Ground-state bootstrap of a Kerr oscillator with four-photon driving

A bosonic mode a has, with no cut-off on the number of quanta,
  H = a†²a² − 4a†a + 0.1(a†⁴ + a⁴) + (a†²a + a†a²).
Bound its lowest eigenvalue E₀ on both sides.

Bounds, including derived ones, are rounded outwards (lower ones down, upper ones up). Widths and growth factors come from the printed numbers, and keep two significant digits.

Means are taken in a ground state, averaged over complex conjugation, so they are real. The equation of motion is
  [a, H] = 0.4a†³ + 2a†a² + 2a†a + a² − 4a
For y(m, n) = ⟨a†ᵐaⁿ⟩, stationarity is the recursion
  −0.4n y(m + 3, n − 1) + 2(m − n) y(m + 1, n + 1) + 0.4m y(m − 1, n + 3) + (m − 2n) y(m + 1, n) + (2m − n) y(m, n + 1) − 0.6n(n − 1) y(m + 2, n − 2) + (m − n)(m + n − 5) y(m, n) + 0.6m(m − 1) y(m − 2, n + 2) − n(n − 1) y(m, n − 1) + m(m − 1) y(m − 1, n) − 0.4n(n − 2)(n − 1) y(m + 1, n − 3) + 0.4m(m − 2)(m − 1) y(m − 3, n + 1) − 0.1n(n − 3)(n − 2)(n − 1) y(m, n − 4) + 0.1m(m − 3)(m − 2)(m − 1) y(m − 4, n) = 0
Some of its first cases, as ⟨[O, H]⟩ = 0, are
  O = a: 0.4⟨a³⟩ + 2⟨a†a²⟩ + ⟨a²⟩ + 2⟨a†a⟩ − 4⟨a⟩ = 0
  O = a²: 4.8⟨a†a³⟩ + 2⟨a³⟩ + 4⟨a†a²⟩ − 4.8⟨a²⟩ + 2⟨a⟩ = 0
  O = a†a²: −0.4⟨a⁵⟩ + 0.8⟨a†a⁴⟩ + 2⟨a†²a³⟩ + 3⟨a†²a²⟩ + 1.2⟨a³⟩ − 2⟨a†a²⟩ + 2⟨a†a⟩ = 0
  O = a³: 6⟨a†a⁴⟩ + 1.2⟨a†²a³⟩ + 3⟨a⁴⟩ + 6⟨a†a³⟩ − 6⟨a³⟩ + 3.6⟨a†a²⟩ + 6⟨a²⟩ + 2.4⟨a⟩ = 0
No operator lowers the ground energy, so ⟨O†[H, O]⟩ ≥ 0:
  O = a: −0.4⟨a⁴⟩ − 2⟨a†²a²⟩ − 3⟨a†a²⟩ + 4⟨a†a⟩ ≥ 0
  O = a†: 0.4⟨a⁴⟩ + 2⟨a†²a²⟩ + 3⟨a†a²⟩ + 4⟨a⟩ − 4 ≥ 0
  O = a†a: −1.6⟨a⁴⟩ − ⟨a†a²⟩ ≥ 0
  O = a²: −0.8⟨a†a⁵⟩ − 4⟨a†³a³⟩ − 6⟨a†²a³⟩ − 1.2⟨a⁴⟩ + 6⟨a†²a²⟩ − 2⟨a†a²⟩ ≥ 0
  O = a†²: 0.8⟨a†a⁵⟩ + 4⟨a†³a³⟩ + 6⟨a†²a³⟩ + 2.8⟨a⁴⟩ + 18⟨a†²a²⟩ + 30⟨a†a²⟩ + 24⟨a⟩ − 12 ≥ 0

For a short certificate, H equals −21.8 + v†Gv, where the positive pivots of G's Gaussian elimination show that it is a sum of squares:
  v = (a², a†a, a†², a, a†, 1), G = [0.3449, −0.094, 0.1, 0.711, −0.166, 0.789; −0.094, 0.599, 0.094, −0.3769, 0.594, −3.5; 0.1, 0.094, 0.0561, 0.166, 0.0719, −0.464; 0.711, −0.3769, 0.166, 1.5486, −0.513, 2.73; −0.166, 0.594, 0.0719, −0.513, 0.628, −3.4678; 0.789, −3.5, −0.464, 2.73, −3.4678, 21.0598], pivots ≈ 0.34, 0.57, 0.0015, 0.023, 0.0091, 0.19
So E₀ ≥ −21.8.

By themselves, squares O†O with O above degree 2 add nothing, since their leading terms can't cancel. They count in the rows that impose both ⟨O†O⟩ ≥ 0 and ⟨O†[H, O]⟩ ≥ 0. The table has the least and greatest ⟨H⟩ that the constraints allow, for all O up to a degree, from exactly checked semidefinite duals. The width between them is relative to 1.26, the best upper bound's gain over the best coherent state, whose energy is about −17.612.

constraints | free moments | lower | upper | width | seconds
squares only | 8 | −21.51 | none | — | 0.02
both, degree 2 | 9 | −21.51 | −1.51 | 16 | 0.03
both, degree 3 | 12 | −19.00 | −5.89 | 10 | 0.07
both, degree 4 | 15 | −18.87592 | −17.77 | 0.88 | 0.09
both, degree 5 | 18 | −18.87570051 | −18.87543 | 2.1×10⁻⁴ | 0.2
both, degree 6 | 21 | −18.87570050 | −18.87570049 | 7.9×10⁻⁹ | 0.5

A trial state with 70 oscillator states gives E₀ ≤ −18.87570049. With constraints left out at degree 5, each bound's distance from the opposite end of the best interval, [−18.87570050, −18.87570049], grows by the factor in brackets:

restriction | lower | upper
O above degree 2 only annihilates | −20.07 (×6.0×10⁷) | −2.69 (×60000)
O above degree 2 has at most one creation operator | −19.76 (×4.4×10⁷) | −2.69 (×60000)
⟨O†[H, O]⟩ ≥ 0 only to degree 4, stationarity kept | −18.87570079 (×15) | −18.66 (×800)
⟨O†O⟩ only to degree 4 | −18.8757037 (×160) | −18.840 (×130)

With ⟨H⟩ at most the trial state's energy, the constraints bound other means, beside uncertified values.

mean of | certified at degree 5 | an optimum with squares only
a†a | [5.89958, 5.89959] | 6.58
a†²a² | [31.67122, 31.67124] | 37.74
a† + a | [−4.18439, −4.18438] | −4.12
a†² + a² | [5.30675, 5.30676] | 4.30

The best coherent state, rounded to a = −2 + 1.4i, gives E₀ ≤ −17.598. The ratio ⟨a†²a²⟩/⟨a†a⟩² is in [0.9099, 0.9100], so the number distribution is narrower than Poisson's. The variance of a + a† is in [0.5967, 0.5970], below the vacuum's 1.